A quantum dot of 24 unit cubes in two layers

Layer 1:
A B C ·
D E F ·
G H I ·
J K L ·

Layer 2:
M N · ·
O P Q ·
R S T U
V W X ·

Layers are stacked along z, with x to the right and y up the page. Bound the lowest eigenvalue λ of the continuum −∇² in the union of A to X, with ψ = 0 on its surface. Where is the coarse lower bound's slack?

Bounds are rounded outwards (lower ones down, upper ones up). Gaps come from the printed bounds.

Enlarging the dot lowers λ, so the enclosing 4×4×2 box gives λ ≥ π²(1/16 + 1/16 + 1/4) ≥ 3.701. The ball of the same volume 24, with a radius just under 1.7895, lies lower too (Faber–Krahn), so λ ≥ π²/1.7895² ≥ 3.082. Along a wall-to-wall chord of length ℓ, the kinetic energy is at least π²/ℓ² per unit probability. Summed over the axis-parallel chords through a point, 1/ℓ² is 1/16 + 1/16 + 1/4 = 3/8 in R and S; 1/16 + 1/9 + 1/4 = 61/144 in A, B, D, E, F, G, H, I, J, K, L, O, P, T, V and W; 1/9 + 1/9 + 1/4 = 17/36 in Q and X; 1/16 + 1/4 + 1/4 = 9/16 in M and N; 1/16 + 1/9 + 1 = 169/144 in C; 1/16 + 1 + 1 = 33/16 in U. So λ ≥ 3π²/8 ≥ 3.701.

A plane section, which costs at least its own lowest level (certified separately), can replace two of the chords. Each cube then pays for its section and for the chord normal to it.

normal | sections and their lower bounds | a cheapest cube | λ ≥
x | ADGJMORV, BEHKNPSW 3.08; CFILQTX 3.49; U 19.73 | R: 3.08 + π²/16 | 3.69
y | GHIRSTU 3.49; DEFOPQ, JKLVWX 3.56; ABCMN 4.69 | G: 3.49 + π²/16 | 4.10
z | ABCDEFGHIJKL 1.71; MNOPQRSTUVWX 1.88 | A: 1.71 + π²/4 | 4.17

The inscribed 3×3×2 box DEFGHIJKLOPQRSTVWX gives λ ≤ 17π²/36 ≤ 4.661. A better trial state mixes the normalized ground states of two boxes, each extended by zero: u₁ on DEFGHIJKLOPQRSTVWX (3×3×2, level 4.661) and u₂ on ABDEGHJKMNOPRSVW (2×4×2, level 5.552). Where they overlap, (∫uᵢuⱼ, ∫∇uᵢ·∇uⱼ) is (0.722, 3.02) for u₁u₂. These are rounded to the safe side, and ψ = 10u₁ + 3u₂ has ∫ψ² ≥ 152.32 and ∫|∇ψ|² ≤ 697.268, so λ ≤ 4.578.

Hersch's method gives each shared face its own number p, and adds p∫ψ² over that face to the energy on one side and −p∫ψ² on the other, which changes nothing in total. Each cube then separates into intervals with these Robin coefficients at their ends (∞ at walls), and λ is at least the lowest cube's level. The table gives each interval's two coefficients and its ground state, with rounded constants and coordinates measured within the cube, and adds up the exact levels, each rounded down.

cube | x ends: ground state | y | z | level ≥
A | (∞, −0.42): sin(1.25x) | (−0.86, ∞): sin(0.639(1−y)) | (∞, −0.07): sin(1.52z) | 1.551 + 0.408 + 2.325 = 4.284
B | (0.42, 1.61): cos(1.24x − 0.33) | (−1.09, ∞): sinh(0.524(1−y)) | (∞, 0.3): sin(1.74z) | 1.539 − 0.275 + 3.032 = 4.296
C | (−1.61, ∞): sinh(1.44(1−x)) | (−1.96, ∞): sinh(1.87(1−y)) | (∞, ∞): sin(πz) | −2.069 − 3.493 + 9.869 = 4.307
D | (∞, −0.53): sin(1.13x) | (−0.1, 0.86): cos(0.731y + 0.14) | (∞, 0): sin(πz/2) | 1.284 + 0.533 + 2.467 = 4.284
E | (0.53, 0.75): cos(1.07x − 0.46) | (−0.16, 1.09): cos(0.756y + 0.21) | (∞, 0.05): sin(1.60z) | 1.146 + 0.571 + 2.566 = 4.283
F | (−0.75, ∞): sin(0.845(1−x)) | (−0.27, 1.96): sin(0.854(1−y) + 0.41) | (∞, 0.2): sin(1.69z) | 0.713 + 0.728 + 2.851 = 4.292
G | (∞, −0.6): sin(1.05x) | (0.73, 0.1): cos(0.836y − 0.72) | (∞, 0.01): sin(1.58z) | 1.108 + 0.699 + 2.487 = 4.294
H | (0.6, 0.54): cos(1.02x − 0.53) | (0.74, 0.16): cos(0.879y − 0.70) | (∞, 0): sin(πz/2) | 1.038 + 0.773 + 2.467 = 4.278
I | (−0.54, ∞): sin(1.12(1−x)) | (0.77, 0.27): cos(0.954y − 0.68) | (∞, −0.17): sin(1.45z) | 1.259 + 0.911 + 2.115 = 4.285
J | (∞, −0.63): sin(1.02x) | (∞, −0.73): sin(0.876y) | (∞, 0.01): sin(1.58z) | 1.031 + 0.767 + 2.487 = 4.285
K | (0.63, 0.55): cos(1.04x − 0.55) | (∞, −0.74): sin(0.861y) | (∞, 0): sin(πz/2) | 1.071 + 0.740 + 2.467 = 4.278
L | (−0.55, ∞): sin(1.11(1−x)) | (∞, −0.77): sin(0.812y) | (∞, −0.04): sin(1.54z) | 1.234 + 0.659 + 2.386 = 4.279
M | (∞, −0.59): sin(1.06x) | (−0.81, ∞): sin(0.741(1−y)) | (0.07, ∞): sin(1.61(1−z)) | 1.133 + 0.548 + 2.605 = 4.286
N | (0.59, ∞): sin(1.88(1−x)) | (−1.33, ∞): sinh(1.03(1−y)) | (−0.3, ∞): sin(1.35(1−z)) | 3.517 − 1.058 + 1.829 = 4.288
O | (∞, −0.52): sin(1.14x) | (−0.1, 0.81): cos(0.711y + 0.14) | (0, ∞): cos(πz/2) | 1.309 + 0.505 + 2.467 = 4.281
P | (0.52, 0.87): cos(1.11x − 0.44) | (−0.15, 1.33): sin(0.833(1−y) + 0.56) | (−0.05, ∞): sin(1.54(1−z)) | 1.223 + 0.694 + 2.366 = 4.283
Q | (−0.87, ∞): sin(0.616(1−x)) | (−0.29, ∞): sin(1.36(1−y)) | (−0.2, ∞): sin(1.43(1−z)) | 0.380 + 1.851 + 2.050 = 4.281
R | (∞, −0.59): sin(1.06x) | (0.73, 0.1): cos(0.836y − 0.72) | (−0.01, ∞): sin(1.56(1−z)) | 1.133 + 0.699 + 2.447 = 4.279
S | (0.59, 0.58): cos(1.03x − 0.52) | (0.72, 0.15): cos(0.865y − 0.69) | (0, ∞): cos(πz/2) | 1.064 + 0.749 + 2.467 = 4.280
T | (−0.58, 3.93): sin(0.705(1−x) + 0.18) | (0.86, 0.29): cos(0.996y − 0.71) | (0.17, ∞): sin(1.67(1−z)) | 0.496 + 0.991 + 2.795 = 4.282
U | (−3.93, ∞): sinh(3.93(1−x)) | (∞, ∞): sin(πy) | (∞, ∞): sin(πz) | −15.421 + 9.869 + 9.869 = 4.317
V | (∞, −0.61): sin(1.04x) | (∞, −0.73): sin(0.876y) | (−0.01, ∞): sin(1.56(1−z)) | 1.082 + 0.767 + 2.447 = 4.296
W | (0.61, 0.51): cos(1.01x − 0.54) | (∞, −0.72): sin(0.891y) | (0, ∞): cos(πz/2) | 1.021 + 0.794 + 2.467 = 4.282
X | (−0.51, ∞): sin(1.15(1−x)) | (∞, −0.86): sin(0.639y) | (0.04, ∞): sin(1.60(1−z)) | 1.333 + 0.408 + 2.546 = 4.287

Hence λ ≥ 4.278, set by H and K, which beats the planes' 4.17. Subdividing tightens this. Each row below uses the optimal p on its grid for the lower bound, and Rayleigh–Ritz with piecewise triquadratic functions for the upper one. Graded parts grow as 1:3:5 from both ends.

parts per side | numbers p | functions | lower | upper | gap/upper | time
1 | 44 | 99 | 4.284 | 4.390 | 2.4% | 10 ms
2 equal | 464 | 1127 | 4.309 | 4.359 | 1.1% | 80 ms
4 equal | 4160 | 10575 | 4.329 | 4.353 | 0.55% | 2.2 s
4 graded | 4160 | 10575 | 4.335 | 4.352 | 0.39% | 2.2 s
6 graded | 14544 | 37559 | 4.3418 | 4.3499 | 0.19% | 27 s

With undivided cubes, the best p makes all 24 levels equal, and their Lagrange multipliers act as probabilities. On the best trial state the 24 inequalities have a total slack of 4.3499 − 4.284 ≈ 0.066. The shares, uncertified, are:

cube | multiplier | trial probability | slack
H | 14.3% | 15.1% | 0.7%
S | 14.2% | 15.0% | 0.6%
E | 11.1% | 10.5% | 9.8%
P | 10.7% | 10.0% | 26.9%
T | 5.5% | 5.1% | 19.0%
G, R (each) | 4.6% | 5.0% | 0.1%
I | 4.8% | 4.8% | 1.3%
D | 4.0% | 4.0% | 0.4%
O | 4.0% | 4.0% | 0.6%
W | 3.6% | 3.9% | 0.1%
K | 3.5% | 3.8% | 0.1%
F | 3.0% | 2.6% | 12.0%
Q | 2.6% | 2.3% | 7.0%
B | 1.7% | 1.3% | 8.9%
X | 1.2% | 1.3% | 0.5%
L | 1.2% | 1.3% | <0.1%
J, V (each) | 1.1% | 1.2% | <0.1%
N | 1.3% | 1.1% | 5.9%
A | 0.8% | 0.7% | 0.1%
M | 0.8% | 0.7% | 0.5%
C | 0.2% | 0.1% | 3.4%
U | 0.1% | <0.1% | 2.0%